Ground state of a quantum graph with one independent loop and four Dirichlet ends

The wires are AB, AC, BD, CF, CG, DE, FG, FH, HI, HJ, AO, BO, DO, GO of length 1. On each, the Hamiltonian is −d²/dx². At an end marked O, ψ = 0. At the vertices A to J, ψ is continuous and its outgoing slopes add up to zero. Bound the lowest level λ₁.

Bounds are rounded outwards (lower ones down, upper ones up), and the tabulated energies are rounded up. Gaps come from the printed bounds.

The total length is 14, and cutting DE, FH, HI or HJ would isolate a part from O, so rearrangement onto an interval with one free end gives λ₁ ≥ π²/784 ≥ 0.0125.

The torsion function w solves −w″ = 1. Its vertex values, named after the vertices, obey Σ(own − neighbour's)/ℓ = Σℓ/2, summed over a vertex's wires, of lengths ℓ:

6A − 2B − 2C = 3
−2A + 6B − 2D = 3
−2A + 6C − 2F − 2G = 3
−2B + 6D − 2E = 3
−2D + 2E = 1
−2C + 6F − 2G − 2H = 3
−2C − 2F + 6G = 3
−2F + 6H − 2I − 2J = 3
−2H + 2I = 1
−2H + 2J = 1

So (A, B, C, D, E, F, G, H, I, J) = (480, 350, 853, 333, 412, 1109, 733, 1504, 1583, 1583)/158.

wire | ℓ | w, with x from the first end | maximum | ∫w | ∫w²
AB | 1 | 240/79 − 51x/158 − x²/2 | 3.038 at A | 2.70992 | 7.401
AC | 1 | 240/79 + 226x/79 − x²/2 | 5.399 at C | 4.30169 | 18.970
BD | 1 | 175/79 + 31x/79 − x²/2 | 2.292 at x = 31/79 | 2.24473 | 5.041
CF | 1 | 853/158 + 335x/158 − x²/2 | 7.019 at F | 6.29219 | 39.812
CG | 1 | 853/158 − 41x/158 − x²/2 | 5.399 at C | 5.10232 | 26.083
DE | 1 | 333/158 + x − x²/2 | 2.608 at E | 2.44093 | 5.980
FG | 1 | 1109/158 − 297x/158 − x²/2 | 7.019 at F | 5.91245 | 35.430
FH | 1 | 1109/158 + 3x − x²/2 | 9.519 at H | 8.35232 | 70.283
HI | 1 | 752/79 + x − x²/2 | 10.019 at I | 9.85232 | 97.090
HJ | 1 | 752/79 + x − x²/2 | 10.019 at J | 9.85232 | 97.090
AO | 1 | 240/79 − 401x/158 − x²/2 | 3.038 at A | 1.60232 | 3.338
BO | 1 | 175/79 − 271x/158 − x²/2 | 2.215 at B | 1.19093 | 1.829
DO | 1 | 333/158 − 127x/79 − x²/2 | 2.108 at D | 1.13713 | 1.665
GO | 1 | 733/158 − 327x/79 − x²/2 | 4.639 at G | 2.40295 | 7.569

For a positive function, the least value of −w″/w is a lower bound (Barta), so λ₁ ≥ 1/max w ≥ 0.09981. As a trial state, w gives λ₁ ≤ ∫w/∫w² ≈ 63.395/417.58, at most 0.1519.

A bound on λ₂ comes from the trace of the Green function. Between vertices it is the inverse R of the conductance matrix, and 79R has the lower triangle

A: 40
B: 16 38
C: 25 10 65
D: 8 19 5 49
E: 8 19 5 49 128
F: 20 8 52 4 4 89
G: 15 6 39 3 3 47 55
H: 20 8 52 4 4 89 47 168
I: 20 8 52 4 4 89 47 168 247
J: 20 8 52 4 4 89 47 168 168 247

Setting ψ = 0 at all vertices lowers no level, and reduces Σ1/λₙ by T = Σℓ(Rᵤᵤ + Rᵤᵥ + Rᵥᵥ)/3 = (94 + 130 + 106 + 206 + 159 + 226 + 191 + 346 + 583 + 583 + 40 + 38 + 49 + 55)/237 = 2806/237. It leaves the lowest levels π² and π². So 1/λ₁ ≤ T + 1/π², or λ₁ ≥ 0.08374, and 1/λ₂ ≤ T + 2/π² − 1/0.1519, or λ₂ ≥ 0.183.

The energy of w is 63.395/417.58 ≈ 0.1518, and its variance is 14/417.58 − 0.1518² ≈ 0.0105. Temple's bound is 0.1518 − 0.0105/(0.183 − 0.1518), which leaves nothing. Each further step solves −v″ = w and replaces w by v. The table gives its energy and variance, and Temple's bound both with λ₂ ≥ 0.183 and with λ₂ ≥ 0.592, which an exact count of levels proves.

step | upper | variance | lower, with 0.183 | with 0.592 | smaller gap/upper | time so far
1 | 0.1519 | 0.0105 | no bound | 0.1280 | 16% | <1 ms
2 | 0.136602 | 0.000387 | 0.12826 | 0.13575 | 0.62% | 2 ms
3 | 0.1358031 | 2.021×10⁻⁵ | 0.135374 | 0.135758 | 0.033% | 5 ms
4 | 0.1357612 | 1.06×10⁻⁶ | 0.1357387 | 0.1357588 | 0.0018% | 7 ms